Bounds on H₈⁶⁺ (cube, R = 1.25 bohr) carried over from other molecules

Two electrons move in the continuum around fixed nuclei: H(1), H(2), H(3) and H(4) go round the base of a cube of edge R, and H(5), H(6), H(7) and H(8) lie above them in that order, where R = 1.25. In atomic units Ĥ = h₁ + h₂ + 1/r₁₂, with h = −∇²/2 − 1/r_H(1) − 1/r_H(2) − 1/r_H(3) − 1/r_H(4) − 1/r_H(5) − 1/r_H(6) − 1/r_H(7) − 1/r_H(8). Energies omit the nuclear repulsion, 12·1/1.25 + 12·1/1.7678 + 4·1/2.1651 ≈ 18.236. The point group is Oh, with H(1) at (0.63, −0.63, 0.63) and the others placed by symmetry. How well do certified results for other charges and sizes bound the energy E of its lowest singlet and triplet, with no new integral?

Bounds are rounded outwards (lower ones down, upper ones up), with L/κ and its weighted sum rounded down and the cost of missing charge up. Percentages come from the printed numbers.

Let another molecule have the certified lower bound L, and fit on some of these centres when enlarged κ times. Scaling gives κT − ΣZ/r + 1/r₁₂ ≥ L/κ with its charges Z, where T is the kinetic energy. Averaging over equivalent placings shares those charges out. From a library of solved molecules of comparable charge and size, a linear program picks some, with weights w that use no more repulsion than Ĥ has (Σw ≤ 1), and leave a share t = 1 − Σwκ ≥ 0 of T. If charges totalling z are missing once w is rounded down, they and tT are bounded like a hydrogenic atom, which costs z²/t for singlets and 5z²/(8t) for triplets. Then E is at least Σ wL/κ less that cost. Each row names a molecule, its charges and the centres that it is put on, and κ is the first two centres' distance here over that in the molecule (rounded up if irrational). The linear program is run with molecules of up to two, seven and then eight centres, and a run is left out if it closes under a tenth of the remaining gap to the direct upper bound below.

singlets of diatomics | L | κ | Z at H(1) | L/κ | w
Li₂⁴⁺ (3, 3) on H(1), H(7) | −10.670 | 2.165064/3 ≈ 0.72169 | 0.75 | −14.785 | 0.666
C₂¹⁰⁺ (6, 6) on H(1), H(7) | −44.857 | 2.165064/1.25 ≈ 1.73206 | 1.5 | −25.899 | 0.13
C₂¹⁰⁺ (6, 6) on H(1), H(7) | −43.354 | 2.165064/1.5 ≈ 1.44338 | 1.5 | −30.037 | 0.202
weighted sum |  | 0.9973761 | 0.9975 | −19.2812 | 0.998

With z = 8·0.0025 and t = 0.0026239, E ≥ −19.2812 − 0.1525 = −19.4337.

singlets of up to four centres | L | κ | Z at H(1) | L/κ | w
He₄⁶⁺ (2, 2, 2, 2) on H(1), H(3), H(6), H(8) | −14.802 | 1.767767/1.25 ≈ 1.41422 | 1 | −10.467 | 0.218
He₄⁶⁺ (2, 2, 2, 2) on H(1), H(3), H(6), H(8) | −10.481 | 1.767767/2 ≈ 0.88389 | 1 | −11.858 | 0.781
weighted sum |  | 0.99861805 | 0.999 | −11.5430 | 0.999

With z = 8·0.001 and t = 0.00138195, E ≥ −11.5430 − 0.0464 = −11.5894.

triplets of diatomics | L | κ | Z at H(1) | L/κ | w
Li₂⁴⁺ (3, 3) on H(1), H(7) | −10.670 | 2.165064/3 ≈ 0.72169 | 0.75 | −14.785 | 0.666
C₂¹⁰⁺ (6, 6) on H(1), H(7) | −44.837 | 2.165064/1.25 ≈ 1.73206 | 1.5 | −25.887 | 0.13
C₂¹⁰⁺ (6, 6) on H(1), H(7) | −43.352 | 2.165064/1.5 ≈ 1.44338 | 1.5 | −30.036 | 0.202
weighted sum |  | 0.9973761 | 0.9975 | −19.2794 | 0.998

With z = 8·0.0025 and t = 0.0026239, E ≥ −19.2794 − 0.0953 = −19.3747.

triplets of up to four centres | L | κ | Z at H(1) | L/κ | w
He₄⁶⁺ (2, 2, 2, 2) on H(1), H(3), H(6), H(8) | −13.030 | 1.767767/1.25 ≈ 1.41422 | 1 | −9.214 | 0.218
He₄⁶⁺ (2, 2, 2, 2) on H(1), H(3), H(6), H(8) | −9.861 | 1.767767/2 ≈ 0.88389 | 1 | −11.157 | 0.781
weighted sum |  | 0.99861805 | 0.999 | −10.7223 | 0.999

With z = 8·0.001 and t = 0.00138195, E ≥ −10.7223 − 0.0290 = −10.7513.

Solving this system directly shows the losses. In brackets is each bound's distance from the direct upper bound, relative to the ionization energy (the ion's ground energy, from a separate trial function, less this level's upper bound: −5.878 + 10.892 = 5.014 for ¹A₁g, −5.878 + 9.781 = 3.903 for ³T₁u):

spin | direct enclosure | direct, without electron repulsion | carried lower bounds | carried upper bound
singlet | [−10.8924140, −10.8923542] | −11.758 (17%) | −19.4337 (170%), −11.5894 (14%) | none available
triplet | [−9.7813776, −9.7812903] | −10.395 (16%) | −19.3747 (246%), −10.7513 (25%) | none available